Choosing N-representability conditions beyond P, Q and G: 10 electrons in 8 orbitals of triplet thioketene with its C1–C2–S angle at 180°

Triplet thioketene (C₂H₂S, SMILES C=C=S, with its heavy atoms numbered from the left), with its C1–C2–S angle set to 180°. It lies in the xy plane. Bond lengths in Å: C1–C2 1.34; C2–S 1.63. We keep 10 electrons in 8 localized ROHF/6-31G* orbitals of the triplet, and freeze the other 20. Filled in the mean field: 1 = σ(C1–C2), 2 = s(S), 3 = πz(C1–C2–S), 4 = π(C2–S). Half filled: 5 = pz(C1) − pz(S), 6 = π*(C2–S). Empty: 7 = πz*(C1–C2), 8 = σ*(C1–C2).

H = Σ h_pq E_pq + ½ Σ (pq|rs)(E_pq E_rs − δ_qr E_ps), where E_pq = a_p†a_q + b_p†b_q, and a and b annihilate up and down electrons. Our bounds are for this finite model, defined by these rounded integrals, with h_pq = h_qp, (pq|rs) = (qp|rs) = (rs|pq) and all others zero. Repulsion integrals under 8 were replaced by their mean field. All energies are in millihartree.
h11 = −4167, h22 = −3618, h33 = −3387, h44 = −3369, h55 = −3173, h66 = −3340, h77 = −3100, h88 = −2862, h12 = 5, h16 = −1, h18 = 254, h28 = 8, h35 = 103, h37 = 314, h46 = −158, h57 = 161
(11|11) = 751, (11|22) = 198, (11|33) = 455, (11|44) = 253, (11|55) = 299, (11|66) = 464, (11|77) = 505, (11|88) = 690, (22|22) = 562, (22|33) = 255, (22|44) = 435, (22|55) = 390, (22|66) = 277, (22|77) = 229, (22|88) = 198, (33|33) = 391, (33|44) = 288, (33|55) = 309, (33|66) = 377, (33|77) = 416, (33|88) = 446, (44|44) = 438, (44|55) = 349, (44|66) = 325, (44|77) = 268, (44|88) = 253, (55|55) = 365, (55|66) = 293, (55|77) = 302, (55|88) = 298, (66|66) = 466, (66|77) = 401, (66|88) = 454, (77|77) = 478, (77|88) = 518, (88|88) = 689
(13|13) = 53, (15|15) = 18, (16|16) = 48, (17|17) = 27, (18|18) = 143, (23|23) = 15, (24|24) = 76, (25|25) = 71, (26|26) = 21, (27|27) = 10, (34|34) = 8, (35|35) = 87, (36|36) = 12, (37|37) = 102, (38|38) = 23, (45|45) = 17, (46|46) = 60, (57|57) = 59, (58|58) = 9, (67|67) = 14, (68|68) = 29, (78|78) = 43
(11|12) = 8, (11|18) = −12, (11|28) = 14, (11|35) = 118, (11|37) = −42, (11|46) = 94, (11|57) = 52, (22|18) = −25, (22|28) = −18, (22|35) = −109, (22|46) = −82, (22|57) = −85, (33|18) = −24, (33|35) = 41, (33|37) = −46, (33|46) = 50, (33|57) = 13, (44|18) = −38, (44|28) = −9, (44|35) = −75, (44|37) = −35, (44|46) = −40, (44|57) = −60, (55|35) = −47, (55|46) = −22, (55|57) = −32, (66|18) = −84, (66|35) = 23, (66|37) = −88, (66|46) = 74, (66|57) = −14, (77|18) = −14, (77|28) = 8, (77|35) = 76, (77|37) = −39, (77|46) = 67, (77|57) = 41, (88|28) = 14, (88|35) = 115, (88|37) = −30, (88|46) = 92, (88|57) = 61
(13|15) = 30, (13|17) = −10, (13|78) = 44, (14|16) = 13, (14|68) = −10, (15|78) = 25, (16|48) = −10, (16|68) = −33, (17|38) = 24, (17|58) = 13, (17|78) = −8, (18|35) = 26, (18|37) = 90, (18|46) = −23, (18|57) = 52, (23|25) = −32, (23|27) = 11, (24|26) = −38, (25|27) = −26, (28|35) = 9, (34|45) = −9, (35|37) = 16, (35|46) = 41, (35|57) = 60, (36|67) = −11, (37|46) = −32, (37|57) = 44, (38|58) = 13, (46|57) = 20, (48|68) = 9

How cheaply can we bound the energy E of the lowest triplet to within 3? The variational 2-RDM (two-electron reduced density matrix) lower bound, or bootstrap, is a semidefinite program. Its unknowns are the one- and two-body moments (expectation values), and it minimizes ⟨H⟩ under conditions that the true state meets. The moments that it finds, the minimizer, need not be those of any state. They can be taken real, and averaged over spin rotations and the changes of orbitals' signs that leave H unchanged. For an open shell, averaging over rotations makes the program smaller but the bound weaker. We start with the sum rules ⟨N⟩ = 10, ⟨E_pq N⟩ = 10⟨E_pq⟩ and ⟨S²⟩ = 2, and with ⟨O†O⟩ ≥ 0 for every O that removes two electrons (the P condition), adds two (Q) or moves one (G). At each step we try further conditions, going on to larger ones, up to a limit, if none gains much. We shortlist them by their results, and from that list keep the cheapest that meets the target, or else the cheapest that gains at least half as much as the best.

For orbital 1, say, α1 = a1†a1, β1 = b1†b1, α1′ = 1 − α1, n1 = E11, m1 = 2 − n1, q1 = n1 − 1, S1 is its spin, and z1, s1 and d1 project on zero, single and double occupation. A configuration lists the number of electrons in each orbital. The upper bound comes from a trial state, here the lowest triplet eigenvector, at −20743.57. Its main configurations, with their weights rounded down, are 22221100 90.7%, 22121110 3.3%, 22112200 1.6%, 22021120 1.3%, 12121111 0.49%, 22220110 0.47%. Numbers are computed in floating point unless they are called proved. Proved bounds are rounded outwards. Unproved energies and gains can be off by 1 in their last digit, as we round them so that they add up. Working uses the printed numbers, an expectation value given without working uses the unrounded moments, and a 0 may be a small number rounded.

Step 1. P, Q and G give −20765.93, which leaves a gap of 22.36. We show a few of the moments, rounded, in units of 10⁻³. We mostly pick ones that differ a lot from the trial state's, or that a test below depends on.
moment | meaning | trial state | minimizer
d8 | σ*(C1–C2) doubly occupied | 3 | 8
q5 | excess electrons in orbital 5 | 15 | 155
q6 | excess electrons in π*(C2–S) | 23 | −61
s5 | orbital 5 singly occupied | 968 | 833
z1 | σ(C1–C2) empty | 3 | 8
S7·S8 | spin correlation of πz*(C1–C2) and σ*(C1–C2) | −3 | −7
E64 | an electron from π(C2–S) to π*(C2–S) | 46 | 115
Against the trial state, the minimizer changes the terms of H that move no electrons by +36.4. Among the others, it saves most on moving an electron from π(C2–S) to π*(C2–S) (−14.4), then an electron from πz(C1–C2–S) to orbital 5 (−6.8), then a pair from πz(C1–C2–S) to πz*(C1–C2) (−6.6).

To find the numbered tests, we scan thousands of simple inequalities at the minimizer, and pick a few that it breaks, favouring short ones with a large estimated gain. For contrast, we sometimes add one that it meets.

(1) The spin of σ*(C1–C2) can't pair fully with σ(C1–C2) and πz*(C1–C2) at once. They have spin j ≤ 1, and its product with a spin ½ is at least −(j + 1)/2. So S8·(S1 + S7) ≥ −s8.
⟨s8 + S1·S8 + S7·S8⟩ = 5 + (−3) + (−7) = −5, which is impossible. The trial state gives 1.9. Mixing in 5/6.9 ≈ 72% of the trial state would repair it, so alone it can close at most that much of the gap.

(2) W = S1·S3 − 3 S1·S7 vanishes unless σ(C1–C2) has an unpaired electron. If only orbital 3 has one too, W ≥ −¾, and if only 7 has, W ≥ −¾. If both have, W is −½ in the quartet and ½ ± ½√13 in the doublets. So, rounding down, W ≥ −(11/8) s1.
⟨(11/8) s1 + S1·S3 − 3 S1·S7⟩ = (11/8)(4) + (−4) − 3(4) = −10.5, which is impossible. The trial state gives 3.8.

(3) X = m4 − q6, or 3 less the electrons in π(C2–S) and π*(C2–S), takes integer values, so X² ≥ X.
⟨X⟩ = ⟨m4 − q6⟩ = 104 − (−61) = 165
⟨X²⟩ = ⟨1 + m4 + 2 z4 − s6 − 2 m4q6⟩ = 1000 + 104 + 2(2) − 927 − 2(56) = 69
⟨½X(X − 1)⟩ = ½(69) − ½(165) = −48, which is impossible. The trial state gives 0.2.

Erdahl's T1 condition is ⟨O†O + OO†⟩ ≥ 0 for any sum O of products of three annihilators. The three-body terms cancel. T2 is like T1, but for products of a creator followed by two annihilators. Braces limit O to some orbitals. Three sets in braces give the orbitals for each of O's three factors. Doublet or quartet limits O to that spin. We can ask that a few orbitals have a positive reduced density matrix, with only the electron numbers and spins that the other orbitals can complete. Its higher moments are new unknowns, shared with any other condition on those orbitals.
A condition's cost is its number of Lagrange multipliers: one for an equation or inequality, and r(r + 1)/2 for each spin block with r rows, which makes 6304 for P, Q and G. Its least eigenvalue is that of its matrix at the current minimizer, in the moments' units, with a row for each distinct product of operators. Its gain is the rise in the bound when we add it and solve again. A density matrix has a row for each allowed state. Higher moments are chosen to make the least eigenvalue as large as possible, even where kept conditions share them.
To search for good orbitals for a type of condition, we estimate the gains of many choices, solve with up to three of the most promising, and list the best. Other candidates may just take the orbitals of a numbered test. In all we solve with 15 conditions, and list 11.
condition | cost | least eigenvalue | gain
(1) alone | 1 | – | 0.36
density matrix of {4,6} | 15 | −6.3 | 2.73
(3) for every choice of orbitals | 28 | – | 2.73
density matrix of {1,7,8} | 104 | −0.35 | 1.90
density matrix of {1,3,7} | 104 | −0.35 | 0.62
quartet T2 on {1,6,7,8} | 300 | −2.6 | 1.11
(2) for every choice of orbitals | 336 | – | 1.02
T2 on {4,6}†{7,8}{1,3,5} | 378 | −30 | 3.94
density matrices of {1,5,7}, {1,6,8}, {1,7,8} and {4,6,7} | 416 | −1.8 | 6.67
quartet T1 on {1,2,3,4,6,7,8} | 630 | −1.3 | 0.15
T1 on {3,4,5,6,7} | 875 | −26 | 5.18
We keep T2 on {4,6}†{7,8}{1,3,5}, and the gap falls to 18.42.

Step 2.
moment | meaning | trial state | minimizer
q5 | excess electrons in orbital 5 | 15 | 113
s5 | orbital 5 singly occupied | 968 | 877
z1 | σ(C1–C2) empty | 3 | 8
m3n7 | holes in πz(C1–C2–S) times electrons in πz*(C1–C2) | 105 | 148
E64 | an electron from π(C2–S) to π*(C2–S) | 46 | 104

(4) X = q5 + n7 − m3, the electrons in πz(C1–C2–S), orbital 5 and πz*(C1–C2) less 3, takes integer values, so X² ≥ X.
⟨X⟩ = ⟨q5 + n7 − m3⟩ = 113 + 144 − 119 = 138
⟨X²⟩ = ⟨1 + m3 + n7 + 2 z3 − s5 + 2 d7 − 2 m3q5 − 2 m3n7 + 2 q5n7⟩ = 1000 + 119 + 144 + 2(19) − 877 + 2(26) − 2(60) − 2(148) + 2(−5) = 50
⟨½X(X − 1)⟩ = ½(50) − ½(138) = −44, which is impossible. The trial state gives 1.1.

(5) The spin of πz*(C1–C2) can couple to σ(C1–C2) only while that holds one electron, and S1·S7 is −¾ in a singlet and ¼ in a triplet. So S1·S7 ≤ ¼ s1.
⟨¼ s1 − S1·S7⟩ = ¼(4) − 3 = −2, which is impossible. The trial state gives 0.5. So alone it can close at most 2/2.5 ≈ 80% of the gap.

We solve with 12 conditions, and list 9.
condition | cost | least eigenvalue | gain
(5) alone | 1 | – | 0.19
(4) alone | 1 | – | 1.90
T2 on {7,8} | 39 | −2.7 | 0.20
(5) for every choice of orbitals | 56 | – | 0.65
T1 on {1,4,6,8} | 220 | −23 | 3.22
density matrices of {1,5,7}, {1,6,8} and {1,7,8} | 312 | −0.47 | 3.25
density matrices of {1,5,7}, {1,6,8}, {1,7,8} and {4,6,7} | 416 | −1.5 | 5.04
T2 on {1,3,5,6,7,8}†{8}{1,6,7,8} | 1074 | −6.3 | 2.98
doublet T2 on {1,5,7,8}†{1,6}{1,4,6,8} | 1176 | −7.9 | 2.63
We keep T1 on {1,4,6,8}, and the gap falls to 15.20.

Step 3.
moment | meaning | trial state | minimizer
q5 | excess electrons in orbital 5 | 15 | 79
q6 | excess electrons in π*(C2–S) | 23 | −32
s5 | orbital 5 singly occupied | 968 | 908
S5·S8 | spin correlation of orbital 5 and σ*(C1–C2) | 0 | 4
E64 | an electron from π(C2–S) to π*(C2–S) | 46 | 89

(6) W = S7·S8 − 2 S5·S8 vanishes unless σ*(C1–C2) has an unpaired electron. If only orbital 7 has one too, W ≥ −¾, and if only 5 has, W ≥ −½. If both have, W is −¼ in the quartet and ¼ ± ½√7 in the doublets. So, rounding down, W ≥ −(9/8) s8.
⟨(9/8) s8 + S7·S8 − 2 S5·S8⟩ = (9/8)(6) + (−6) − 2(4) = −7.25, which is impossible. The trial state gives 5.6.

(7) X = α6 + β6 − α4′ − β4′ − α8 takes integer values, so X(X − 1) ≥ 0.
⟨½X(X − 1)⟩ = ⟨α4′ + β4′ + α8 + α4′β4′ − α4′α6 − β4′α6 − α4′β6 − β4′β6 + α4′α8 + β4′α8 + α6β6 − α6α8 − β6α8⟩ = 29 + 29 + 9 + 2 − 27 − 21 − 21 − 27 + 1 + 1 + 23 − 6 − 7 = −15, which is impossible. The trial state gives 0.2.

T2′ extends T2 by letting each of its two squares add its own single annihilators, on any of the same orbitals, to O.
We solve with 20 conditions, and list 12.
condition | cost | least eigenvalue | gain
(7) alone | 1 | – | 0.61
density matrix of {4,6,8} | 104 | −0.52 | 0.87
quartet T1 on {1,2,3,5,7,8} | 210 | −1.1 | 0.13
quartet T2 on {1,3,7,8} | 300 | −2.1 | 0.40
density matrices of {1,5,7}, {1,5,8} and {1,7,8} | 312 | −0.46 | 1.45
(6) for every choice of orbitals | 336 | – | 0.70
T2 on {1,5,8} | 423 | −4.5 | 0.56
doublet T2 on {1,3,5,7,8}†{1,8}{1,7,8} | 820 | −5.3 | 1.39
T2 on {1,8}†{3,5,7,8}{1,3,5,7,8} | 1386 | −5.4 | 1.92
T1 on {1,3,5,6,7,8} | 2695 | −15 | 4.46
doublet T2 on {1,5,6,7,8}†{3,5,6}{3,5,6,7} | 2850 | −14 | 1.07
T2′ on {1,3,7,8} | 2928 | −5.0 | 1.79
We keep T1 on {1,3,5,6,7,8}, and the gap falls to 10.74.

Step 4. The unit is now 10⁻⁴.
moment | meaning | trial state | minimizer
q5 | excess electrons in orbital 5 | 153 | 783
s5 | orbital 5 singly occupied | 9683 | 9103
z2 | s(S) empty | 3 | 11
S2·S6 | spin correlation of s(S) and π*(C2–S) | 0 | 5
E64 | an electron from π(C2–S) to π*(C2–S) | 456 | 774
Against the trial state, the minimizer changes the terms of H that move no electrons by +19.0. Among the others, it saves most on moving an electron from π(C2–S) to π*(C2–S) (−6.2), then an electron from πz(C1–C2–S) to orbital 5 (−4.1), then a pair from πz(C1–C2–S) to πz*(C1–C2) (−3.0).

(8) Let T = S2 + S7 + S8, the spin of s(S), πz*(C1–C2) and σ*(C1–C2), and X = s7 − s2 − s8. If just 7 is singly occupied, X = 1 and a spin is left over, so T² ≥ ¾. Otherwise X ≤ 0. So T² ≥ ¾X.
⟨T² − ¾X⟩ = ⟨(3/2) s2 + (3/2) s8 + 2 S2·S7 + 2 S2·S8 + 2 S7·S8⟩ = (3/2)(2) + (3/2)(66) + 2(1) + 2(−6) + 2(−41) = 10, so it holds. The trial state gives 61.

(9) The spin of π*(C2–S) can couple to s(S) only while that holds one electron. So S2·S6 ≤ ¼ s2.
⟨¼ s2 − S2·S6⟩ = ¼(2) − 5 = −4.5, which is impossible. The trial state gives 0.2.

The Brillouin conditions are ⟨[H, E_pq]⟩ = 0, which holds in any eigenstate.
We solve with 19 conditions, and list 12. From a long list like this one we also drop some at random, but never the best of all.
condition | cost | least eigenvalue | gain
(9) alone | 1 | – | 0.04
density matrix of {2,6} | 15 | −2.1 | 0.04
Brillouin conditions | 28 | – | 0.01
density matrix of {2,7,8} | 104 | −0.18 | 0.03
T2 on {1,6,8} | 423 | −6.8 | 0.11
quartet T1 on {1,2,3,5,6,7,8} | 630 | −4.1 | 0.03
density matrix of {3,5,6,7} | 879 | −5.0 | 2.86
quartet T1 | 1596 | −4.1 | 0.04
density matrices of {3,4,5,7} and {3,5,6,7} | 1758 | −5.0 | 3.08
T1 on {1,3,4,5,6,7,8} | 6958 | −54 | 1.09
T2′ on {3,4,5,6,7}†{3,5,7}{3,4,5,6,7} | 7705 | −231 | 2.62
T2 on {3,4,5,6,7}†{3,5,6,7}{3,4,5,6,7} | 8535 | −182 | 2.50
We keep the density matrix of {3,5,6,7}, and the gap falls to 7.88.

Step 5.
moment | meaning | trial state | minimizer
d8 | σ*(C1–C2) doubly occupied | 30 | 55
q5 | excess electrons in orbital 5 | 153 | 464
q6 | excess electrons in π*(C2–S) | 226 | −95
E64 | an electron from π(C2–S) to π*(C2–S) | 456 | 735
E61E86 | electrons from σ(C1–C2) to π*(C2–S) and from π*(C2–S) to σ*(C1–C2) | 430 | 758

(10) This tests the amplitude for moving an electron from σ(C1–C2) to σ*(C1–C2) with the T2 operators u = b8†a1a8, v = b2†a1a2, w = b7†a3a8 and x = b6†a6a8, writing (u,v) for ⟨u†v + vu†⟩.
(u,u) = ⟨α1α8β8′ + α1′α8′β8⟩ = ⟨α8 − α1′α8 + α1′β8 − α8β8⟩ = 86 − 72 + 53 − 55 = 12
(v,v) = ⟨α1α2β2′ + α1′α2′β2⟩ = ⟨β2′ + α1′α2′ − α1′β2′ − α2′β2′⟩ = 12 + 7 − 4 − 10 = 5
(w,w) = ⟨α3β7′α8 + α3′β7α8′⟩ = ⟨α8 + α3′β7 − α3′α8 − β7α8⟩ = 86 + 317 − 28 − 45 = 330
(x,x) = ⟨α6β6′α8 + α6′β6α8′⟩ = ⟨β6 − α6β6 + α6α8 − β6α8⟩ = 4952 − 146 + 49 − 62 = 4793
(u,v) = ⟨−a2†b8†b2a8⟩ = −4
(u,w) = ⟨−a3†b8†b7a1⟩ = 61
(u,x) = ⟨−a6†b8†b6a1⟩ = −252
(v,w) = 0
(v,x) = 0
(w,x) = ⟨−a6†b7†b6a3⟩ = −15
For O = 17u + 5v − 3w + x, (O,O) = 289(12) + 25(5) + 9(330) + 4793 + 170(−4) − 102(61) + 34(−252) − 30(0) + 10(0) − 6(−15) = −4024, which is impossible. The trial state gives 3682. So alone it can close at most 4024/7706 ≈ 52% of the gap.

We solve with 10 conditions, and list 9.
condition | cost | least eigenvalue | gain
(10) alone | 1 | – | 0.27
(10) with any coefficients | 10 | −13 | 0.30
density matrices of {3,4,5,7} and {3,5,6,7} | 1758 | −0.28 | 0.22
quartet T2 on {1,3,4,6,7,8} | 4095 | −16 | 0.46
doublet T2 on {3,4,5,6,7}†{3,5,7}{3,4,5,6,7} | 5565 | −77 | 0.87
T2 on {3,4,5,6,7} | 9150 | −78 | 1.03
all of T1 | 15792 | −41 | 1.30
quartet T2 | 25200 | −18 | 0.88
T2 on {1,2,3,5,7,8} | 27531 | −22 | 0.79
The last addition has cut the gain of the density matrices of {3,4,5,7} and {3,5,6,7} from 3.08 to 0.22. We keep doublet T2 on {3,4,5,6,7}†{3,5,7}{3,4,5,6,7}, and the gap falls to 7.01.

Step 6.
moment | meaning | trial state | minimizer
q5 | excess electrons in orbital 5 | 153 | 542
q6 | excess electrons in π*(C2–S) | 226 | −93
z2 | s(S) empty | 3 | 12
S1·S2 | spin correlation of σ(C1–C2) and s(S) | 0 | 5
E64 | an electron from π(C2–S) to π*(C2–S) | 456 | 698

(11) The spin of σ(C1–C2) can couple to s(S) only while that holds one electron. So S1·S2 ≤ ¼ s2.
⟨¼ s2 − S1·S2⟩ = ¼(2) − 5 = −4.5, which is impossible. The trial state gives 0.2.

condition | cost | least eigenvalue | gain
density matrix of {1,2} | 15 | −2.3 | 0.04
(11) for every choice of orbitals | 56 | – | 0.06
all of T1 | 15792 | −17 | 0.98
quartet T2 | 25200 | −17 | 0.75
T2 on {1,2,3,5,7,8} | 27531 | −20 | 0.64
doublet T2 on {1,2,3,4,5,6,7,8}†{3,6,7,8}{1,4,5,6,7,8} | 48828 | −29 | 1.71
We keep all of T1, and the gap falls to 6.03.

Step 7.
moment | meaning | trial state | minimizer
q5 | excess electrons in orbital 5 | 153 | 527
q6 | excess electrons in π*(C2–S) | 226 | −68
z2 | s(S) empty | 3 | 8
S2·S6 | spin correlation of s(S) and π*(C2–S) | 0 | 3
E64 | an electron from π(C2–S) to π*(C2–S) | 456 | 711
Against the trial state, the minimizer changes the terms of H that move no electrons by +13.0. Among the others, it saves most on moving an electron from π(C2–S) to π*(C2–S) (−4.7), then an electron from σ(C1–C2) to σ*(C1–C2) (−2.4), then an electron from πz(C1–C2–S) to orbital 5 (−2.1).

(12) W = S2·S8 − 2 S2·S6 vanishes unless s(S) has an unpaired electron. If only orbital 8 has one too, W ≥ −¾, and if only 6 has, W ≥ −½. If both have, W is −¼ in the quartet and ¼ ± ½√7 in the doublets. So, rounding down, W ≥ −(9/8) s2.
⟨(9/8) s2 + S2·S8 − 2 S2·S6⟩ = (9/8)(1) + (−4) − 2(3) ≈ −8.9, which is impossible. The trial state gives 0.4.

condition | cost | least eigenvalue | gain
(12) alone | 1 | – | 0.04
Brillouin conditions | 28 | – | 0.00
(12) for every choice of orbitals | 336 | – | 0.05
T2 on {1,4,5,6,7,8} | 27531 | −17 | 0.35
doublet T2 on {1,3,4,5,6,7,8}†{1,3,6,8}{1,3,4,5,6,7,8} | 39340 | −29 | 1.26
T2 on {1,3,4,5,6,7,8}†{1,3,6,8}{1,3,4,5,6,7,8} | 47341 | −29 | 1.30
doublet T2 on {1,2,3,4,5,6,7,8}†{3,6,7,8}{1,4,5,6,7,8} | 48828 | −28 | 1.03
We keep doublet T2 on {1,3,4,5,6,7,8}†{1,3,6,8}{1,3,4,5,6,7,8}, and the gap falls to 4.77.

In one more step we solve with 5 conditions, but the one that we would keep narrows the gap by only 3%. We stop without it.

These seven additions cost 64869, and fall short of the target. Leaving out each addition in turn would lose 0.00, 0.00, 0.00, 1.33, 0.27, 0.35 and 1.26. For comparison, P, Q and G would leave 9.63 with all of T1 at a cost of 15792, or 4.65 with all of T2′ at a cost of 164856.

For the member of the multiplet with Sz = S, which S₊ annihilates, instead of the average over rotations, P, Q and G alone would cost 18200 and leave an energy gap of 4.82.

For the conditions that we kept, the Lagrange multipliers write H as a constant plus terms with nonnegative expectation values (a sum-of-squares certificate, too long to print). Rounding them and the trial state, checking in exact arithmetic and rounding the result outwards proves −20748.34 ≤ E ≤ −20743.56.
Evaluating the certificate in the trial state shows where the remaining gap is, rounded so as to add up: 0.04 in P, 0.34 in Q, 1.19 in G, 0.46 in the density matrix of {3,5,6,7}, 0.58 in doublet T2 on {3,4,5,6,7}†{3,5,7}{3,4,5,6,7}, 0.78 in all of T1 and 1.38 in doublet T2 on {1,3,4,5,6,7,8}†{1,3,6,8}{1,3,4,5,6,7,8}. The other conditions have under 0.01 each.